Two-sided bounds on the four lowest S levels of charges −1, −2/3, +2 with masses 1, 2, ∞

Particles 1, 2 and 3 have charges −1, −2/3, +2 and masses 1, 2, ∞, and move in continuous space. With ħ = 1,
H = p₁²/2 + p₂²/4 − 2/r₁ − 4/(3r₂) + 2/(3r₁₂),
where r₁ and r₂ are measured from particle 3.
The S sector has L = 0 and even parity. Its continuum starts at E∞ = −2, the 1s energy of the pair (1, 3). Enclose its lowest levels E₁ ≤ E₂ ≤ E₃ ≤ E₄, relative to the binding energies Bₖ = E∞ − Eₖ.

Bounds and the final ranges are rounded outwards (lower ends down, upper ends up). Gaps, shortfalls and percentages in the text come from the printed numbers, unless stated otherwise.

Dropping the repulsion. Removing the positive term 2/(3r₁₂) lowers every level and leaves the hydrogenic energies −2/n₁² − 16/(9n₂²), of which those with both particles above 1s lie in the continuum. So E₁ ≥ −3.77778 (1s1s), E₂ ≥ −2.44445 (1s2s), E₃ ≥ −2.27778 (2s1s), E₄ ≥ −2.19754 (1s3s) and E₅ ≥ −2.11112 (1s4s). Particle 1's orbital is named first. The radial functions begin 1s ∝ exp(−2r₁), 2s ∝ (1 − r₁) exp(−r₁), 1s ∝ exp(−(8/3)r₂), 2s ∝ (1 − (4/3)r₂) exp(−(4/3)r₂) and 3s ∝ (1 − (16/9)r₂ + 0.527r₂²) exp(−(8/9)r₂).

Bazley's projection. Part of the repulsion can be put back: summed over the lowest j of these states, Cauchy–Schwarz gives 1/r₁₂ ≥ Σ |m⟩(D⁻¹)ₘₙ⟨n| with Dₘₙ = ⟨m|r₁₂|n⟩. For 1s1s, 1s2s, 2s1s and 1s3s,
D ≈ [0.965, −0.153, −0.243, −0.0634; −0.153, 2.39, −0.0189, −0.661; −0.243, −0.0189, 3.06, −0.00866; −0.0634, −0.661, −0.00866, 5.13],
(2/3)D⁻¹ ≈ [0.714, 0.0504, 0.0571, 0.0154; 0.0504, 0.293, 0.00592, 0.0384; 0.0571, 0.00592, 0.222, 0.00184; 0.0154, 0.0384, 0.00184, 0.135],
whose diagonal keeps 75%, 82%, 76% and 78% of their mean repulsions 0.948, 0.358, 0.291 and 0.173. Adding such a matrix, unrounded, to the j energies and diagonalizing gives the bounds below, for some of the j tried. States left out keep their energies, and are named in brackets where they set a bound.
j | up to | E₁ ≥ | E₂ ≥ | E₃ ≥ | E₄ ≥ | E₅ ≥
1 | 1s1s | −3.08682 | −2.44445 (1s2s) | −2.27778 (2s1s) | −2.19754 (1s3s) | −2.11112 (1s4s)
2 | 1s2s | −3.08192 | −2.27778 (2s1s) | −2.19754 (1s3s) | −2.16034 | −2.11112 (1s4s)
4 | 1s3s | −3.06961 | −2.16430 | −2.11112 (1s4s) | −2.07112 (1s5s) | −2.05565
5 | 1s4s | −3.06918 | −2.16407 | −2.07112 (1s5s) | −2.06404 | −2.05154
6 | 1s5s | −3.06896 | −2.16393 | −2.06404 | −2.05157 | −2.04939 (1s6s)
7 | 1s6s | −3.06884 | −2.16385 | −2.06404 | −2.05157 | −2.03629 (1s7s)
8 | 1s7s | −3.06876 | −2.16380 | −2.06403 | −2.05157 | −2.03299
16 | 1s15s | −3.06858 | −2.16367 | −2.06401 | −2.05157 | −2.03299

Temple and Lehmann. Take the bound on E₅ as ρ = −2.03299. No level lies between E₄ and ρ, so (H − E₄)(H + 2.03299) ≥ 0. Any ψ with ⟨H⟩ < −2.03299 and variance σ² then gives E₄ ≥ ⟨H⟩ − σ²/(−2.03299 − ⟨H⟩). Temple's bound uses the fourth Rayleigh–Ritz function, and Lehmann's the function that maximizes the right-hand side, among
ψ = P(Ω) exp(−2r₁ − 0.43r₂) + P(Ω − 1) exp(−0.43r₁ − 2.7r₂) + P(Ω − 2) exp(−2.3r₁ − 2.3r₂),
where each P(n) is any polynomial of degree n in r₁, r₂, r₁₂ (absent for n < 0). For φ = exp(−2r₁ − 0.43r₂), with θᵢ the angle at particle i,
Hφ/φ ≈ −2.0462 − 1.12/r₂ + 2/(3r₁₂),
[H, r₁₂]φ/φ ≈ −1.5/r₁₂ + 2 cos θ₁ + 0.215 cos θ₂,
so a factor 1 + (4/9)r₁₂ cancels φ's pole at r₁₂ = 0. The table gives the Ritz upper bound, that function's variance, the two lower bounds, and the gap from Lehmann to Ritz.
Ω | terms | Ritz | σ² | Temple | Lehmann | gap/B₄ | seconds
1 | 5 | −0.027 | 2.70 | – | – | – | 0.01
2 | 15 | −2.005 | 0.0741 | – | – | – | 0.02
3 | 34 | −2.03318 | 0.00338 | −20 | −2.065 | 0.94 | 0.05
4 | 65 | −2.033967 | 4.43e-4 | −2.49 | −2.061 | 0.79 | 0.1
5 | 111 | −2.034019 | 3.72e-5 | −2.071 | −2.0410 | 0.21 | 0.4
6 | 175 | −2.034021 | 3.76e-6 | −2.0377 | −2.0353 | 0.038 | 1
7 | 260 | −2.034021 | 1.03e-6 | −2.0351 | −2.03446 | 0.013 | 3
Up to Ω = 2 the Ritz value exceeds −2.03299, so no lower bound is given. Interval arithmetic certifies −2.03446 ≤ E₄ ≤ −2.034021, and the upper bound gives the scale B₄ ≈ 0.03402.

What mattered for E₄. With the space at Ω = 5 restricted in one way at a time, the unrounded bounds lie this far from the unrounded Ritz value at Ω = 7, in units of B₄:
restriction | terms | Ritz above | Lehmann below
full space | 111 | 6.6e-5 | 0.20
without exp(−0.43r₁ − 2.7r₂) | 76 | 0.062 | – (Ritz above ρ)
without exp(−2.3r₁ − 2.3r₂) | 91 | 0.0016 | 0.83
no r₁₂ in P | 46 | 0.0071 | 0.85
even powers of r₁₂ in P | 69 | 0.0017 | 0.83
P linear in r₁₂ | 77 | 1.5e-4 | 0.78
P quadratic in r₁₂ | 96 | 7.0e-5 | 0.26
exact cusps for each exponential | 67 | 0.014 | 0.80

Level 3. The lower bound on E₄, rounded down, now serves as ρ = −2.0345, with
ψ = P(Ω) exp(−2r₁ − 0.75r₂) + P(Ω − 1) exp(−0.75r₁ − 2.7r₂) + P(Ω − 2) exp(−2.3r₁ − 2.3r₂). Its first term has Hφ/φ ≈ −2.1406 − 0.958/r₂ + 2/(3r₁₂).
Ω | terms | Ritz | σ² | Temple | Lehmann | gap/B₃ | seconds
1 | 5 | −1.855 | 0.805 | – | – | – | 0.01
2 | 15 | −2.047 | 0.0156 | −3.3 | −2.16 | 1.9 | 0.02
3 | 34 | −2.0591 | 0.00277 | −2.18 | −2.0642 | 0.084 | 0.05
4 | 65 | −2.06049 | 3.97e-4 | −2.076 | −2.06099 | 0.0082 | 0.2
5 | 111 | −2.0606049 | 3.905e-5 | −2.0622 | −2.060669 | 0.0011 | 0.3
6 | 175 | −2.0606124 | 3.11e-6 | −2.06074 | −2.060628 | 2.6e-4 | 1
7 | 260 | −2.0606127 | 4.52e-7 | −2.060631 | −2.0606184 | 9.4e-5 | 3
Up to Ω = 1 the Ritz value exceeds −2.0345, so no lower bound is given. So −2.0606184 ≤ E₃ ≤ −2.0606127, and the upper bound gives the scale B₃ ≈ 0.06061.

A certificate of 10 terms:
ψ = (1 + 0.56r₁₂ + 2.2r₂² − 0.069r₁₂² − 0.66r₂³) exp(−2r₁ − 0.75r₂) + (2.8 − 0.44r₂ − 4.1r₁ − 0.26r₁₂) exp(−0.75r₁ − 2.7r₂) + (−3.1) exp(−2.3r₁ − 2.3r₂)
has ⟨H⟩ ≈ −2.0580 and σ² ≈ 6.85e-4. Subtracting 6.85e-4/0.0235 gives E₃ ≥ −2.088, which is 0.45 B₃ short of the upper bound. Refitting without each term in turn, with unrounded coefficients, multiplies the shortfall by 1.5, 2.0, 3.3, 1.4, 3.9, 1.8, 1.5, 2.3, 1.2, 1.8. With so few terms the bound is still weaker than Bazley's −2.06401.

Lehmann's bound on E₃ at Ω = 5, with other proved values of ρ, each rounded down, and its shortfall from the upper bound −2.0606127:
level that ρ bounds, and how | ρ | E₃ ≥ | shortfall/B₃
E₄, Bazley, j = 6 | −2.05157 | −2.060874 | 0.0043
E₄, as above | −2.0345 | −2.060669 | 9.3e-4
Taking E∞ for ρ, as if no level lay between, would return −2.027, which exceeds the upper bound and is false.

Level 2. The lower bound on E₃, rounded down, now serves as ρ = −2.0607, with
ψ = P(Ω) exp(−2r₁ − 1.1r₂) + P(Ω − 1) exp(−1.1r₁ − 2.7r₂) + P(Ω − 2) exp(−2.3r₁ − 2.3r₂). Its first term has Hφ/φ ≈ −2.3025 − 0.783/r₂ + 2/(3r₁₂).
Ω | terms | Ritz | σ² | Temple | Lehmann | gap/B₂ | seconds
1 | 5 | −2.1289 | 0.0611 | −3.03 | −2.69 | 3.8 | 0.01
2 | 15 | −2.1482 | 0.00426 | −2.197 | −2.173 | 0.17 | 0.02
3 | 34 | −2.1491 | 7.22e-4 | −2.1573 | −2.1525 | 0.023 | 0.04
4 | 65 | −2.14914 | 7.35e-5 | −2.14998 | −2.14959 | 0.0030 | 0.1
5 | 111 | −2.149149 | 1.75e-5 | −2.14935 | −2.149248 | 6.6e-4 | 0.5
6 | 175 | −2.1491494 | 6.01e-6 | −2.149218 | −2.149182 | 2.2e-4 | 1
7 | 260 | −2.1491495 | 2.47e-6 | −2.149178 | −2.149163 | 9.1e-5 | 4
So −2.149163 ≤ E₂ ≤ −2.1491495, and the upper bound gives the scale B₂ ≈ 0.1491.

A certificate of 9 terms:
ψ = (1 − 1.3r₂ − 0.21r₁₂ − 0.22r₂³ + 0.063r₁r₂² − 0.055r₁r₂r₁₂) exp(−2r₁ − 1.1r₂) + (0.87) exp(−1.1r₁ − 2.7r₂) + (−0.5r₁ + 0.91r₁₂) exp(−2.3r₁ − 2.3r₂)
has ⟨H⟩ ≈ −2.1468 and σ² ≈ 0.00219. Subtracting 0.00219/0.0861 gives E₂ ≥ −2.173, which is 0.16 B₂ short of the upper bound. Refitted without each term in turn, the shortfall grows by factors of 2.2, 2.3, 1.6, 6.5, 1.3, 1.2, 3.5, 1.7, 2.6. With so few terms the bound is still weaker than Bazley's −2.16367.

Where the slack in E₂ is. By quadrature, each range of the larger distance holds these shares of the Ritz function's probability and variance:
max(r₁, r₂) | probability at Ω = 5 | σ² at Ω = 2 | σ² at Ω = 5
below 0.2 | < 0.1% | 14.8% | 25.5%
0.2 to 0.9 | 1.0% | 54.1% | 60.9%
0.9 to 4 | 70.2% | 26.8% | 12.7%
4 to 9 | 28.6% | 4.3% | 0.8%
above 9 | 0.2% | < 0.1% | 0.1%

Level 1. The lower bound on E₂, rounded down, now serves as ρ = −2.15, with
ψ = P(Ω) exp(−2r₁ − 3.2r₂) + P(Ω − 1) exp(−2.7r₁ − 2.7r₂) + P(Ω − 1) exp(−5.4r₁ − 5.4r₂). Its first term has Hφ/φ ≈ −4.56 + 4/(15r₂) + 2/(3r₁₂).
Ω | terms | Ritz | σ² | Temple | Lehmann | gap/B₁ | seconds
0 | 1 | −2.691 | 1.68 | −5.8 | −5.8 | 3.4 | 0.01
1 | 6 | −2.906 | 0.222 | −3.20 | −2.996 | 0.098 | 0.01
2 | 18 | −2.9219 | 0.0259 | −2.956 | −2.9262 | 0.0047 | 0.03
3 | 40 | −2.92280 | 0.00163 | −2.9250 | −2.92322 | 4.6e-4 | 0.08
4 | 75 | −2.922843 | 9.82e-5 | −2.92298 | −2.922885 | 4.6e-5 | 0.3
5 | 126 | −2.9228449 | 8.10e-6 | −2.922856 | −2.9228499 | 5.4e-6 | 0.7
6 | 196 | −2.92284499 | 1.36e-6 | −2.9228468 | −2.92284592 | 1.0e-6 | 2
7 | 288 | −2.92284500 | 4.49e-7 | −2.92284559 | −2.92284529 | 3.1e-7 | 4
At Ω = 1, by the unrounded values, Lehmann gives up about 0.011 in ⟨H⟩ to cut σ² from 0.222 to 0.0742. So −2.92284529 ≤ E₁ ≤ −2.92284500, and the upper bound gives the scale B₁ ≈ 0.9228.

A certificate of 8 terms:
ψ = (r₁ + 0.81r₂r₁₂ + 0.16r₁r₁₂) exp(−2r₁ − 3.2r₂) + (1.4 + 0.51r₁₂ + 0.51r₂² + 0.43r₁r₂ − 0.67r₂r₁₂) exp(−2.7r₁ − 2.7r₂)
has ⟨H⟩ ≈ −2.9180 and σ² ≈ 0.0178. Subtracting 0.0178/0.768 gives E₁ ≥ −2.942, which is 0.021 B₁ short of the upper bound. Refitted without each term in turn, the shortfall grows by factors of 19, 3.6, 1.6, 83, 5.1, 2.2, 1.9, 2.3.

Uncertified moments of three trial functions for E₁, where a cusp is the mean logarithmic slope of ψ at contact:
function | Ritz, Ω = 1 | Lehmann, Ω = 1 | Ritz, Ω = 7
⟨r₁⟩ | 0.8948 | 0.8590 | 0.9027
⟨r₂⟩ | 0.5890 | 0.5606 | 0.6496
⟨r₁₂⟩ | 1.133 | 1.086 | 1.185
⟨1/r₁₂⟩ | 1.185 | 1.239 | 1.145
cusp in r₁ (Kato's value: −2) | −2.242 | −2.018 | −2.000
cusp in r₂ (Kato's value: −8/3) | −2.439 | −2.648 | −2.667
cusp in r₁₂ (Kato's value: 4/9) | 0.340 | 0.359 | 0.444

Bazley's slack. At j = 16, with an eigenvector of about 0.997 1s1s − 0.057 1s2s − 0.056 2s1s − 0.016 1s3s + …, the bound E₁ ≥ −3.06858 falls short of the best upper bound by 0.16 B₁. By the unrounded bounds, adding the single state 2s2s recovers 0.11% of the shortfall, 2p2p 0.82%, 2s3s 0.014%, 2p3p 0.12%, 3s2s 0.011% and 3p2p 0.14%. These gains needn't add, and these states together recover 1.7%.

What follows. Far out, particle 2 feels −2/(3r) and has reduced mass 2, so B = 4/(9ν²) defines an effective quantum number ν. Particle 1 doesn't stay in its 1s orbital, of mean radius 0.750, in E₄ (⟨r₁⟩ ≈ 1.41), so ν isn't given there. The last 3 columns show how far each lower bound falls short of the best upper one, divided by that level's scale.
k | Bₖ | ν | no repulsion | Bazley | Lehmann
1 | 0.92284500 to 0.92284529 | 0.693 to 0.694 | 0.93 | 0.16 | 3.1e-7
2 | 0.1491495 to 0.1491630 | 1.726 to 1.727 | 2.0 | 0.097 | 9.1e-5
3 | 0.0606127 to 0.0606184 | 2.707 to 2.708 | 3.6 | 0.056 | 9.4e-5
4 | 0.034021 to 0.034460 | – | 4.8 | 0.52 | 0.013